Bounds on the magnetization of the Kondo–Hubbard model on the square lattice at n = 1

Spin-½ electrons move on an infinite two-dimensional lattice. Each site i also has a localized spin ½, labelled i′. The bond vectors, in the lattice basis, are (1,0), (0,1). Each site has four bonds.

  H = −Σ_bonds t T_ij + Σ_sites [(U/2) q_i² + J_K S_i·S_i′],

with T_ij = Σ_σ (c†_iσ c_jσ + h.c.), q_i = n_i − 1 and S_i the spin at i. Here t = 1, U = 4 and J_K = 0.5. There is n = 1 electron per site. Let m be twice the total Sᶻ per site, and e(m) the lowest energy per site at that m. How large can m be in a ground state, with and without a field term −b m?

Bounds are rounded outwards (lower ones down, upper ones up), and trial values Φ up; a tiny safety margin can shift even round values. Percentages come from the printed numbers, and the percentage of saturation is rounded up.

Lower bounds come from Anderson's argument. In a symmetry-averaged state equivalent terms have equal means, so one cell of H − 2bSᶻ has the same mean as any cluster operator h with the same total coefficient for each type of term. That mean is at least the lowest level of h over all particle numbers. The coefficients are optimized on the sites 00 01 10, and then on 01 10 11 12 21, there with T_ij and S_i·S_j allowed on further pairs, in 6 s a point. Sites are named by position, so 10 is the site at (1,0). Upper bounds are from strips in matrix-product states of bond dimension up to 64. The gap between the two is given relative to the energy 0.469 that the lowest trial state gains over uncorrelated sites, filled at random so as to minimize just the on-site terms. These have energy −0.375.

At m = 1/2, with sites numbered from 1 as listed, the coefficients on three sites, at b = 0, round to
  h = −2(T_12 + T_13)/2 + 0.5 S_1·S_1′ + 2 q_1².
With 0, 1, 2, … electrons the lowest levels are about 2.00, −1.03, −2.018, −2.018, −2.018, −1.03, 2.00. The proved minimum gives e ≥ −2.0178 ≥ −2.018.

At m = 3/2, the coefficients on three sites, at b = 2.96, round to
  h = −2(T_12 + T_13)/2 + 0.16 S_1·S_1′ + 0.34(S_2·S_2′ + S_3·S_3′)/2 + 1.42 q_1² + 0.58(q_2² + q_3²)/2 − 2.92 Sᶻ_1 − 3(Sᶻ_2 + Sᶻ_3)/2 − 1.94 Sᶻ_1′ − 3.98(Sᶻ_2′ + Sᶻ_3′)/2.
The levels are about −0.96, −4.57, −5.56, −5.795, −5.56, −4.57, −0.96. The proved minimum gives e ≥ −5.7951 + 2.96 × 1.5 ≥ −1.356. A separate certificate, not shown, has less rounded coefficients, and its own minimum over all particle numbers gives −1.354.

The table's other lower bounds, including all those on 5 sites, come from separate certificates that are not shown. Unless stated otherwise, what follows uses the better lower bound in each row. Full polarization is m = 2. Each certificate holds at every m, as a line of slope b below e(m).
m | lower bound, 3 sites | lower bound, 5 sites | upper bound | gap | the better bound's line
0 | −2.018 | −1.270 | −0.844 | 91% | −1.27
1/2 | −2.018 | −1.270 | −0.794 | 101% | −1.27
2/3 | −2.018 | −1.270 | −0.786 | 103% | −1.27
1 | −2.009 | −1.253 | −0.731 | 111% | −1.418 + 0.165m
4/3 | −1.846 | −1.152 | −0.634 | 110% | −1.756 + 0.453m
3/2 | −1.354 | −1.053 | −0.526 | 112% | −2.277 + 0.816m
The fully polarized state is a single product state, with e(2) = 0.125 exactly.

Without a field, no line may lie above a trial energy at the ground state's m. Here the state with m = 0 reaches −0.844, so m ≤ (−0.844 + 2.277)/0.816 ≤ 1.76. That is 88% of saturation at most. By convexity and spin reversal e(0) is the minimum, so full polarization costs at least 0.125 + 0.844 = 0.969 and at most 0.125 + 1.270 = 1.395 per site. To beat the state with m = 3/2, saturation needs b ≥ (0.125 + 0.526)/0.5 ≥ 1.302.

In a field, m minimizes e − bm. A line a + sm and a trial value Φ of e − bm then require a + (s − b)m ≤ Φ.
  At b = 0.5 the state with m = 4/3 reaches −1.300, so m ≥ (−1.300 + 1.270)/(0 − 0.5) ≥ 0.06.
  At b = 0.7 the state with m = 3/2 reaches −1.576, so m ≥ (−1.576 + 1.270)/(0 − 0.7) ≥ 0.43.
  At b = 0.2 or 0.3 the table's lines give no useful limit on m.

Convexity also brackets the field that holds a given m between chords (lower limits under 0.01 are left out):
  m = 1/2: b ≤ (−0.526 + 1.270) ≤ 0.75
  m = 2/3: b ≤ (−0.526 + 1.270)/(5/6) ≤ 0.90
  m = 1: b ≤ (0.125 + 1.253) ≤ 1.38
  m = 4/3: b ≤ (0.125 + 1.152)/(2/3) ≤ 1.92
  m = 3/2: b ≤ (0.125 + 1.053)/0.5 ≤ 2.36